Rotational levels of ¹⁴N¹⁶O⁺ up to J = 60

For the ¹Σ⁺ state of ¹⁴N¹⁶O⁺, let ρ = r/(1.068 Å) > 0 be the scaled bond length and z = 1 − 1/ρ. At rotational quantum number J, in cm⁻¹,

H_J = 1.979(−d²/dρ² + J(J + 1)/ρ²) + V, V = 711000z² − 610000z³ − 1040000z⁴ − 220000z⁵ + 13000000z⁶.

The constant B = 1.979 belongs to the reduced mass 7.4664 u. V was fitted to CCSD(T)/def2-TZVPP energies from 0.91 to 1.30 Å (rms error 10 cm⁻¹ about its unrounded minimum) and made to keep a single well outside that range; the rounded numbers define H_J.

Bound the lowest eigenvalue E(J) for J ≤ 60, and the rotational constant B₀ = 1.979⟨1/ρ²⟩ of the J = 0 state. All claims are about this model, not about experiment.

Bounds, including the coefficients of linear ones, the range of B₀'s percentage change and any figure marked "at least", are rounded outwards (lower ones down, upper ones up). Gaps and percentages come from the printed numbers.

By Sturm's theorem V ≥ 534500(z − 0.00035)² − 0.3 for all z < 1. The right side is Kratzer's potential, 534500/ρ² − 1068626/ρ + 534125.6. Its 1/ρ² term joins the centrifugal one, leaving a Coulomb problem at any J. With g = 534500/1.979 = 270085.902 and n = ½ + √(g + (J + ½)²),

E(J) ≥ 534500·0.99965²·(1 − g/n²) − 0.3.

At J = 0, n = 520.198135 and E ≥ 1026; at J = 60, n = 523.707561 and E ≥ 8147. The curve 534000(z − 0.0003)² − 1, also under V and with its own g = 269833.249, gives a lower bound β on the next level when n is raised by 1.

Trial functions ρ^p exp(−bρ) have rational moments. For J = 0 take p = 597.64 and b = 596, so that (1195.28 − k)⟨zᵏ⁺¹⟩ = (3.28 − 2k)⟨zᵏ⟩ + k⟨zᵏ⁻¹⟩ and ⟨z⟩ = 0.00274, ⟨z²⟩ = 0.000840266, ⟨z³⟩ = 4.092×10⁻⁶, ⟨z⁴⟩ = 2.105×10⁻⁶, ⟨z⁵⟩ = 5.40×10⁻⁹ and ⟨z⁶⟩ = 8.81×10⁻⁹. The kinetic energy is 1.979·596²/1194.28 = 588.616 and ⟨V⟩ = 597.429 − 2.496 − 2.189 − 0.001 + 0.115. The sum ε, rounded up below, is an upper bound, and with the variance σ² Temple's lower bound is ε − σ²/(β − ε).

J | Kratzer's bound | p | b | ε | σ² | β | Temple's bound
0 | 1026 | 597.64 | 596 | 1181.48 | 1300 | 3068 | 1180.78
15 | 1499 | 597.05 | 595 | 1653.90 | 1310 | 3538 | 1653.20
30 | 2854 | 596.2 | 593 | 3008.58 | 1330 | 4885 | 3007.86
45 | 5077 | 595.1 | 590 | 5235.21 | 1360 | 7096 | 5234.47
60 | 8147 | 592.7 | 585 | 8316.79 | 1410 | 10148 | 8316.01

At J = 60 the gap between the bounds, relative to the rotational energy 7135, is 2.4% with Kratzer's curve (200 ms) and 0.011% with Temple's (70 ms, given β). Mixing in the powers ρ^(p−2) to ρ^(p+2) gives [8316.57861, 8316.57891], or 4.2×10⁻⁶% (4 ms, given β, p and b), and with ρ^(p−4) to ρ^(p+4) the gap is 1.4×10⁻⁷% (6 ms). Those nine functions give 1181.28694 ≤ E(0) ≤ 1181.28695, 1653.71167 ≤ E(15) ≤ 1653.71168, 3008.38304 ≤ E(30) ≤ 3008.38305, 5235.00300 ≤ E(45) ≤ 5235.00301 and 8316.57885 ≤ E(60) ≤ 8316.57886.

H_J is linear in λ = J(J + 1), so E is a minimum of linear functions and concave in λ. It lies above the chord from λ = 0 to 3660, and below the line given by the J = 0 trial function, whose ⟨1/ρ²⟩ is 1192²/(1195.28·1194.28). For all 61 values of J at once,

1181.28 + 1.94953λ ≤ E(J) ≤ 1181.48 + 1.96981λ.

At J = 30 (λ = 930) this reads 2994.3429 ≤ E ≤ 3013.4033. The chord loses 14 there, against 150 for Kratzer's curve.

B₀ is the slope at λ = 0, so it lies between the slopes of the chords on either side. The operator is just as well defined for the unphysical λ = ±¼. Thirteen functions give E ≥ 1180.79450389 at λ = −¼, E ≤ 1181.28694535 at 0 and E ≥ 1181.77938610 at ¼, so 1.9697630 ≤ B₀ ≤ 1.9697659. Zero-point motion thus changes the rotational constant of ¹⁴N¹⁶O⁺ by −0.4668% to −0.4666%. Dunham's first-order estimate, with ω = 2√(1.979·711000) and a₁ = −610000/711000 − 2, is B + 3B²(1 + a₁)/ω = 1.9697985, too high by at least 3.2×10⁻⁵.

Concavity also makes the rigid rotor E(0) + B₀λ an upper bound. Its certified excess, beside the usual centrifugal estimate (1.979²/711000)λ², is:

J | excess | estimate
15 | [0.31838, 0.31910] | 0.31728
30 | [4.7834, 4.7862] | 4.7642
45 | [23.6933, 23.6994] | 23.6028
60 | [74.040, 74.052] | 73.788

At J = 60 the estimate is too low by at least 0.25.

Gaps and ratios use the printed bounds unless stated. Intermediate decimals and uncertified values are each rounded from full precision.